Three to six bosons with a Yukawa potential: energy bounds

N bosons move in the three-dimensional continuum at zero total momentum, with H = Σpᵢ²/2m + Σv(rᵢⱼ) and
v(r) = −8 exp(−r)/r.
Units are ħ = m = 1. Bound the ground-state energy E for N = 3 to 6, and decide which clusters are stable.

Bounds and ranges are rounded outwards (lower ends down, upper ends up), with pair levels rounded down, and ⟨h⟩ and its terms up. Percentages come from the printed numbers, and those after ≤ are rounded up.

Pair bounds. E is at least the number of pairs times the lowest level of h = −a∇² + v. Dropping each pair's overall motion gives a = 1/(N − 1); the Hall–Post identity Σ(pᵢ − pⱼ)² = NΣpᵢ² − (Σpᵢ)² drops nothing and gives a = 2/N. From above, exp(−Σrᵢⱼ²/2Ns) gives each pair ⟨h⟩ = 3a/4s + ⟨v⟩. Percentages are gaps to the best upper bound, relative to its size.

N = 3. With a = 0.5, E ≥ 3 × (−24.70) = −74.10 (57%); with a ≈ 0.6667, E ≥ 3 × (−16.91) = −50.73 (7.2%, 0.01 s). At s = 0.0256, E ≤ 3 × (19.54 − 32.82) = −39.84; a function of Σrᵢⱼ² reaches −45.12.

N = 4. With a ≈ 0.3333, E ≥ 6 × (−40.5) = −243.0 (80%); with a = 0.5, E ≥ 6 × (−24.7) = −148.2 (10%, <0.01 s). At s = 0.0141, E ≤ 6 × (26.60 − 46.46) = −119.16; a function of Σrᵢⱼ² reaches −128.45.

N = 5. With a = 0.25, E ≥ 10 × (−56.4) = −564.0 (93%); with a = 0.4, E ≥ 10 × (−32.6) = −326.0 (11%, 0.01 s). At s = 0.00898, E ≤ 10 × (33.41 − 59.92) = −265.10; a function of Σrᵢⱼ² reaches −279.62.

N = 6. With a = 0.2, E ≥ 15 × (−72.3) = −1084.5 (100%); with a ≈ 0.3333, E ≥ 15 × (−40.5) = −607.5 (12%, 0.01 s). At s = 0.00621, E ≤ 15 × (40.26 − 73.47) = −498.15; a function of Σrᵢⱼ² reaches −519.00.

Upper bounds from sums of K Gaussians exp(−Σcᵢⱼrᵢⱼ²), symmetrized as needed:
system | K | E ≤ | gap to the best lower bound | time
N = 3 | 1 | −39.86 | 23% | 0.01 s
N = 3 | 4 | −47.17 | 7.5% | 0.08 s
N = 3 | 12 | −47.31 | 7.2% | 0.2 s
N = 3 | 32 | −47.32 | 7.2% | 1.7 s
N = 4 | 1 | −119.1 | 22% | 0.01 s
N = 4 | 4 | −134.5 | 10% | 0.2 s
N = 4 | 10 | −134.7 | 10% | 1 s
N = 4 | 24 | −134.7 | 10% | 6.9 s
N = 5 | 1 | −265.2 | 21% | 0.02 s
N = 5 | 2 | −290.5 | 12% | 0.5 s
N = 5 | 6 | −292.4 | 11% | 3.0 s
N = 5 | 14 | −292.5 | 11% | 29 s
N = 6 | 1 | −498.3 | 20% | 0.2 s
N = 6 | 2 | −538.8 | 13% | 6.0 s
N = 6 | 4 | −540.8 | 12% | 23 s
N = 6 | 7 | −541.2 | 12% | 92 s
Temple's inequality is not used, as it needs ⟨H²⟩, which for this potential and these states was not available in closed form.

Uncertified moments, in h's lowest level / in the last trial state:
N | ⟨T⟩ | rms r | R: probability of r < R
3 | 69.50 / 66.09 | 0.2962 / 0.2892 | 0.093: 0.099 / 0.083; 0.23: 0.508 / 0.493; 0.54: 0.950 / 0.962
4 | 188.1 / 174.7 | 0.2198 / 0.2125 | 0.069: 0.098 / 0.074; 0.17: 0.504 / 0.481; 0.4: 0.950 / 0.968
5 | 394.7 / 361.5 | 0.1749 / 0.1683 | 0.055: 0.098 / 0.070; 0.13: 0.477 / 0.445; 0.32: 0.951 / 0.972
6 | 713.2 / 647.3 | 0.1454 / 0.1394 | 0.046: 0.099 / 0.067; 0.11: 0.488 / 0.455; 0.26: 0.946 / 0.970
Dividing ⟨h⟩'s excess by h's even-parity gap bounds the chance that a pair is outside that level: (−15.773 + 16.91)/15.88 ≤ 7.2% for N = 3, (−22.45 + 24.7)/22.2 ≤ 11% for N = 4, (−29.25 + 32.6)/28.6 ≤ 12% for N = 5 and (−36.08 + 40.5)/34.7 ≤ 13% for N = 6.

Results. Two particles have energy in [−9.3095, −9.3094]. For N = 3, −50.73 ≤ E ≤ −47.32: it is 38.0 to 41.5 below its lowest break-up threshold. For N = 4, −148.2 ≤ E ≤ −134.7: it is 83 to 101 below its lowest break-up threshold. For N = 5, −326.0 ≤ E ≤ −292.5: it is 144 to 192 below its lowest break-up threshold. For N = 6, −607.5 ≤ E ≤ −541.2: it is 215 to 315 below its lowest break-up threshold.